Bounds on the charge gap of isoindole in the Pariser–Parr–Pople model

The molecule is C₈H₇N, with the SMILES c1ccc2c[nH]cc2c1. Its nine heavy atoms, numbered in that order, have one π orbital each, and the 10 bonds are 1–2–…–9, 1–9 and 4–8. The Hamiltonian is H = −t Σ hᵢⱼ + Σ εᵢnᵢ + U Σ nᵢ↑nᵢ↓ + Σ Vᵢⱼ(nᵢ − zᵢ)(nⱼ − zⱼ), where hᵢⱼ = Σσ (c†ᵢσ cⱼσ + h.c.) hops along a bond. Here t = 2.4 eV and U = 11.26 eV. The site energy εᵢ is −10 eV on nitrogen 6, and 0 elsewhere. The core charge zᵢ is 2 on atom 6, and 1 elsewhere. The geometry is idealized as flat, with bonds of 1.4 Å and regular rings. The last sum has each pair of atoms once. At r Å apart, Vᵢⱼ is Ohno's form U/√(1 + (Ur/14.4)²) rounded to 0.01 eV, which at the shortest distances gives 7.59 eV at 1.40 Å, 5.54 eV at 2.265 Å and 5.25 eV at 2.425 Å.

E(N) is the lowest energy of this finite lattice model with N π electrons and any spin. We bound Δ = E(11) + E(9) − 2E(10), the model's ionization energy less its electron affinity.

Bounds are rounded outwards (lower ones down, upper ones up). Differences and percentages come from the printed numbers.

The Hückel levels are −11.1076, −5.1063, −2.9323, −2.8645, −0.7079, 1.2717, 3.0744, 3.1079 and 5.2645 eV, so 10 free electrons close a shell below a gap of 1.9796 eV. Atom by atom, the frontier orbitals are (0.26, −0.26, −0.34, 0.16, 0.54, 0, −0.54, −0.16, 0.34) at −0.7079 eV and (0.27, 0.27, −0.41, −0.05, 0.49, −0.21, 0.49, −0.05, −0.41) at 1.2717 eV. The interaction alone is least for occupations such as 111120201, 111120211 and 211120211, with 9, 10 and 11 electrons.

energy | N = 9 | N = 10 | N = 11 | second difference
free electrons | −44.7293 | −45.4372 | −44.1655 | 1.9796
least interaction energy | −4.35 | −2.3 | 9.86 | 10.11
best determinant found (upper bounds) | −30.875 | −28.536 | −17.901 | 8.296
Lanczos vector (upper bounds) | −31.898 | −29.694 | −18.848 | 8.642

The Lanczos vectors have spins 1/2, 0 and 1/2. To prove Δ > 0, lower bounds on E(9) and E(11) must add up to more than 2×(−29.694) = −59.388 eV. For each N we minimize ⟨H⟩ over moments for which ⟨A†B⟩ is a positive semidefinite matrix and ⟨A†(Σnᵢ − N)⟩ = 0, averaging over the symmetry (1↔2, 3↔9, 4↔8, 5↔7), and verify the dual solution in interval arithmetic. For N = 9 and 11 every multiplet has a member with total Sᶻ = ½, so that is fixed too. Rung 0 draws A and B from 1, cᵢσ, nᵢ, nᵢ↑nᵢ↓, cᵢ↑cᵢ↓ and the spins Sᵢ, and each later rung adds a family, all together with adjoints, spin-rotated images and i ↔ j.

rung | added | most moments | seconds | E(9) ≥ | E(10) ≥ | E(11) ≥ | Δ ≥ | Δ ≤
0 | – | 263 | 0.3 | −38.943 | −36.661 | −24.856 | −4.411 | 22.576
1 | nᵢ↓cᵢ↑ on the 9 atoms | 375 | 0.5 | −35.945 | −33.508 | −22.803 | 0.640 | 16.270
2 | c†c and cc on all 36 pairs (the D, Q and G conditions) | 2811 | 123 | −32.240 | −29.938 | −19.120 | 8.028 | 9.130
3 | Sᶻᵢcⱼ↑ + S⁻ᵢcⱼ↓ on the 10 bonds | 3125 | 143 | −32.238 | −29.937 | −19.119 | 8.031 | 9.128
4 | nᵢcⱼ↑ on the 10 bonds | 3734 | 150 | −32.218 | −29.924 | −19.107 | 8.063 | 9.102

Rung 1 is the first to prove Δ > 0. By the last, 10 electrons are favoured over both 9 and 11 for every chemical potential between −29.694 + 32.218 = 2.524 and −19.107 + 29.694 = 10.587 eV. From rung 2 on, the interaction provably widens the free gap of 1.9796 eV. The last brackets on the three energies are 0.320, 0.230 and 0.259 eV wide, which makes that on Δ 1.039 eV wide, or 12% of the trial states' |Δ|.

Rung 2 gives these bounds when it is told less about the sector.

rung 2 with | E(9) ≥ | E(10) ≥ | E(11) ≥ | Δ ≥ | Δ ≤
no condition on Sᶻ | −32.430 | −29.938 | −19.283 | 7.675 | 9.130
only ⟨Σnᵢ⟩ = N | −32.431 | −29.939 | −19.286 | 7.671 | 9.132

These are some of the last rung's uncertified moments, with the symmetry-averaged trial states' in brackets.

moment | N = 9 | N = 10 | N = 11
⟨n₁⟩ | 0.921 (0.924) | 1.023 (1.022) | 1.123 (1.120)
⟨n₃⟩ | 0.848 (0.841) | 1.012 (1.008) | 1.193 (1.201)
⟨n₄⟩ | 1.071 (1.082) | 1.040 (1.040) | 1.007 (0.997)
⟨n₅⟩ | 0.984 (0.972) | 1.220 (1.222) | 1.378 (1.383)
⟨n₆⟩ | 1.352 (1.359) | 1.409 (1.415) | 1.599 (1.599)
Σ⟨nᵢ↑nᵢ↓⟩ | 1.766 (1.889) | 2.346 (2.429) | 3.000 (3.098)